Ising network of seven spins with a mode that stretches one bond and shortens another

With Pauli matrices X, Y, Z, and no cut-off on the quanta, whose energy is the unit,
H = h + a†a + gV(a + a†), g = 0.5,
h = X₁ + X₂ + X₃ + X₄ + X₅ + X₆ + X₇ + 0.25(Z₁Z₂ + Z₁Z₃ + Z₂Z₃ + Z₃Z₄ + Z₃Z₇ + Z₄Z₅ + Z₅Z₆ + Z₆Z₇),
V = −Z₃Z₇ + Z₆Z₇.
Enclose the lowest energy E.

Bounds are rounded outwards (lower ones down, upper ones up). Gaps come from the printed numbers.

h has the lowest level −7.1198. With |A|² = A†A, dropping |a + gV|² leaves h − 0.25V² ≥ −7.675, where
V² = 2 − 2Z₃Z₆.
The bound ignores the commutators
C = [h, V] = 2i(Y₃Z₇ + Z₃Y₇ − Y₆Z₇ − Z₆Y₇),
D = [V, C] = −4(X₃ + X₆) − 8X₇ + 8Z₃Z₆X₇,
C†C = 16 − 8(Y₃Y₆ + Z₃Z₆ − X₃X₇ − X₆X₇).

Eigenstates have ⟨[H, Va]⟩ = ⟨(C − V)a − gV²⟩ = 0. Adding cg times this and its adjoint turns the square into |a + g(1 − c)V − gcC|², and leaves h − g²[(1 + c²)V² − c(1 − c)D + c²C†C]. Its lowest level, a lower bound on E for any c, is at least −7.490 at c = 0.05, −7.371 at 0.1, −7.319 at 0.15, −7.331 at 0.2 and −7.408 at 0.25 (near the best of eleven values tried, 90 ms in all). For c = 0.15 the operator is
h − 0.255625V² + 0.031875D − 0.005625C†C = −0.60125 + X₁ + X₂ + X₄ + X₅ + 0.8725(X₃ + X₆) + 0.745X₇ + 0.25(Z₁Z₂ + Z₁Z₃ + Z₂Z₃ + Z₃Z₄ + Z₃Z₇ + Z₄Z₅ + Z₅Z₆ + Z₆Z₇) + 0.045(Y₃Y₆ − X₃X₇ − X₆X₇) + 0.55625Z₃Z₆ + 0.255Z₃Z₆X₇.

The adiabatic bound works with the coordinate q = (a + a†)/2 instead. The zero-point energy of an oscillator of frequency κ gives a†a ≥ (1 − κ²)q² − (1 − κ)/2, and what is left can be minimized at each q. The lowest level of h + qV is concave in q, so it lies above its chords, and its slope is at most 2 in size. At q = −1.2, −1, …, 1.2 it is at least −7.825, −7.614, −7.438, −7.3, −7.2, −7.14, −7.12, −7.14, −7.199, −7.298, −7.436, −7.612, −7.823. With κ = 0.6 the worst piece is −7.12 − 0.1q + 0.64q² − 0.2, at q ≈ 0.078, so E ≥ −7.324. A finer and wider grid gives −7.271 at κ = 0.7, and a coherent state at q = 0 gives E ≤ −7.119.

Ritz gives −7.219 with 1 quantum, −7.2334 with 2 and −7.236424 with 4. From below, E ≥ x if every 128×128 pivot Fₙ = h + n − x − (n + 1)g²VFₙ₊₁⁻¹V is positive, where a completed square shows Fₙ ≥ n/2 for large n. With that and Ritz at 17 quanta, E is in [−7.2364766, −7.2364765] (0.4 s). Relative to the shift from h's level (≈ 0.117) the gaps are 375% (square), 71% (commutator) and 30% (adiabatic).

uncertified means | h | V² | D | C†C
lowest level at c = 0 | −7.06 | 2.47 | 17.50 | 31.30
at c = 0.15 | −7.10 | 2.25 | 16.76 | 31.52
Ritz state, with ⟨a†a⟩ ≈ 0.048 | −7.00 | 2.15 | 15.30 | 31.54

As g varies, with the lower bounds on the left:
g | square | commutator (c) | adiabatic (κ) | E | coherent state
0.125 | −7.151 | −7.132 (0.15) | −7.130 (0.98) | [−7.127, −7.126] | −7.119
0.25 | −7.247 | −7.166 (0.15) | −7.155 (0.93) | [−7.146, −7.145] | −7.119
0.375 | −7.417 | −7.227 (0.15) | −7.199 (0.85) | [−7.181, −7.180] | −7.119
0.5 | −7.675 | −7.319 (0.15) | −7.271 (0.7) | [−7.237, −7.236] | −7.119
0.75 | −8.532 | −7.629 (0.15) | −7.646 (0.2) | [−7.492, −7.491] | −7.198
1 | −9.946 | −9.012 (0.1) | −9.013 (0.05) | [−8.573, −8.572] | −8.528